Symmetry sectors of spinless fermions on a pentagon

The bonds ⟨ij⟩ are 1–2, 1–5, 2–3, 3–4, 4–5. N fermions have H = Σ [V nᵢnⱼ − t(cᵢ†cⱼ + cⱼ†cᵢ)]. Enclose the lowest eigenvalue E₀, and find its symmetry, for
  (a) N = 2; t = −1; V = 2
  (b) N = 2; t = −1; V = 1
  (c) N = 2; t = −1; V = 3
  (d) N = 2; t = 1; V = 2

The distance from E₀ to the levels of any other sector is rounded down.

(a) Label each site by its occupation, and order the creation operators by site. A symmetry relabels them, and reordering gives a sign. Split the 10 states by their sign under the site swap (1 2)(3 5). In a sector, the amplitudes of a few configurations fix the rest, and each row below gives Hψ at one of them.

Sector (+), on 10100, 10010, 10001, 00110: [[0, 1, 1, 0], [1, 1, 1, 1], [1, 1, 2, 0], [0, 1, 0, 2]]. Each diagonal entry, less the sizes of the rest of its row, gives the start of a Gershgorin disc: −2, −2, 0, 1. So no level is below −2.

Sector (−), on 11000, 10100, 10010, 10001, 00110, 00101: [[2, 2, 0, 0, 0, 0], [1, 0, 1, −1, 0, −1], [0, 1, −1, 1, −1, 0], [0, −1, 1, 2, 0, 0], [0, 0, −1, 0, 2, 1], [0, −2, 0, 0, 2, 0]]. Its characteristic polynomial is x⁶ − 5x⁵ − 4x⁴ + 45x³ − 33x² − 40x + 8 = (x² − 8)(x⁴ − 5x³ + 4x² + 5x − 1). At x = −1 − u, x⁴ − 5x³ + 4x² + 5x − 1 is u⁴ + 9u³ + 25u² + 22u + 4, which has no zero for u ≥ 0. The lowest root is −2√2 ≈ −2.8284.

So E₀ = −2√2 ≈ −2.8284, in sector (−). Every level of the other sector is at least 0.82 higher. A bound from the fully symmetric sector alone would have been false.

(b) Split the 10 states by their sign under the site swap (1 2)(3 5).

Sector (+), on 10100, 10010, 10001, 00110: [[0, 1, 1, 0], [1, 1, 1, 1], [1, 1, 1, 0], [0, 1, 0, 1]]. Gershgorin's discs start at −2, −2, −1, 0. So no level is below −2.

Sector (−), on 11000, 10100, 10010, 10001, 00110, 00101: [[1, 2, 0, 0, 0, 0], [1, 0, 1, −1, 0, −1], [0, 1, −1, 1, −1, 0], [0, −1, 1, 1, 0, 0], [0, 0, −1, 0, 1, 1], [0, −2, 0, 0, 2, 0]]. Its polynomial is x⁶ − 2x⁵ − 10x⁴ + 20x³ + 10x² − 17x − 6 = (x − 2)(x + 3)(x⁴ − 3x³ − x² + 3x + 1). At x = −1 − u, x⁴ − 3x³ − x² + 3x + 1 is u⁴ + 7u³ + 14u² + 8u + 1. The factor x + 3 vanishes at −3 and x − 2 vanishes at 2. The lowest root is −3.

So E₀ = −3, in sector (−). Every level of the other sector is at least 1.00 higher. A bound from the fully symmetric sector alone would have been false.

(c) Split the 10 states by their sign under the site swap (1 2)(3 5).

Sector (+), on 10100, 10010, 10001, 00110: [[0, 1, 1, 0], [1, 1, 1, 1], [1, 1, 3, 0], [0, 1, 0, 3]]. Gershgorin's discs start at −2, −2, 1, 2. So no level is below −2.

Sector (−), on 11000, 10100, 10010, 10001, 00110, 00101: [[3, 2, 0, 0, 0, 0], [1, 0, 1, −1, 0, −1], [0, 1, −1, 1, −1, 0], [0, −1, 1, 3, 0, 0], [0, 0, −1, 0, 3, 1], [0, −2, 0, 0, 2, 0]]. Its polynomial is x⁶ − 8x⁵ + 8x⁴ + 64x³ − 120x² − 45x + 50 = (x² − x − 10)(x⁴ − 7x³ + 11x² + 5x − 5). At x = −1 − u, x⁴ − 7x³ + 11x² + 5x − 5 is u⁴ + 11u³ + 38u² + 42u + 9. The lowest root is 1/2 − √41/2 ≈ −2.7016.

So E₀ = 1/2 − √41/2 ≈ −2.7016, in sector (−). Every level of the other sector is at least 0.70 higher. A bound from the fully symmetric sector alone would have been false.

(d) Split the 10 states by their sign under the site swap (1 2)(3 5).

Sector (+), on 10100, 10010, 10001, 00110: [[0, −1, −1, 0], [−1, −1, −1, −1], [−1, −1, 2, 0], [0, −1, 0, 2]]. Its polynomial is x⁴ − 3x³ − 4x² + 15x − 5 = (x² − 5)(x² − 3x + 1). The factor x² − 5 first vanishes at −√5 ≈ −2.24 and x² − 3x + 1 first vanishes at 3/2 − √5/2 ≈ 0.38. The lowest root is −√5 ≈ −2.2361.

Sector (−), on 11000, 10100, 10010, 10001, 00110, 00101: [[2, −2, 0, 0, 0, 0], [−1, 0, −1, 1, 0, 1], [0, −1, 1, −1, 1, 0], [0, 1, −1, 2, 0, 0], [0, 0, 1, 0, 2, −1], [0, 2, 0, 0, −2, 0]]. Its polynomial is x⁶ − 7x⁵ + 8x⁴ + 31x³ − 65x² + 20x = x(x − 4)(x² − 5)(x² − 3x + 1). The factor x² − 5 first vanishes at −√5 ≈ −2.24 and x² − 3x + 1 first vanishes at 3/2 − √5/2 ≈ 0.38. The lowest root is −√5 ≈ −2.2361.

So E₀ = −√5 ≈ −2.2361, in sectors (+) and (−).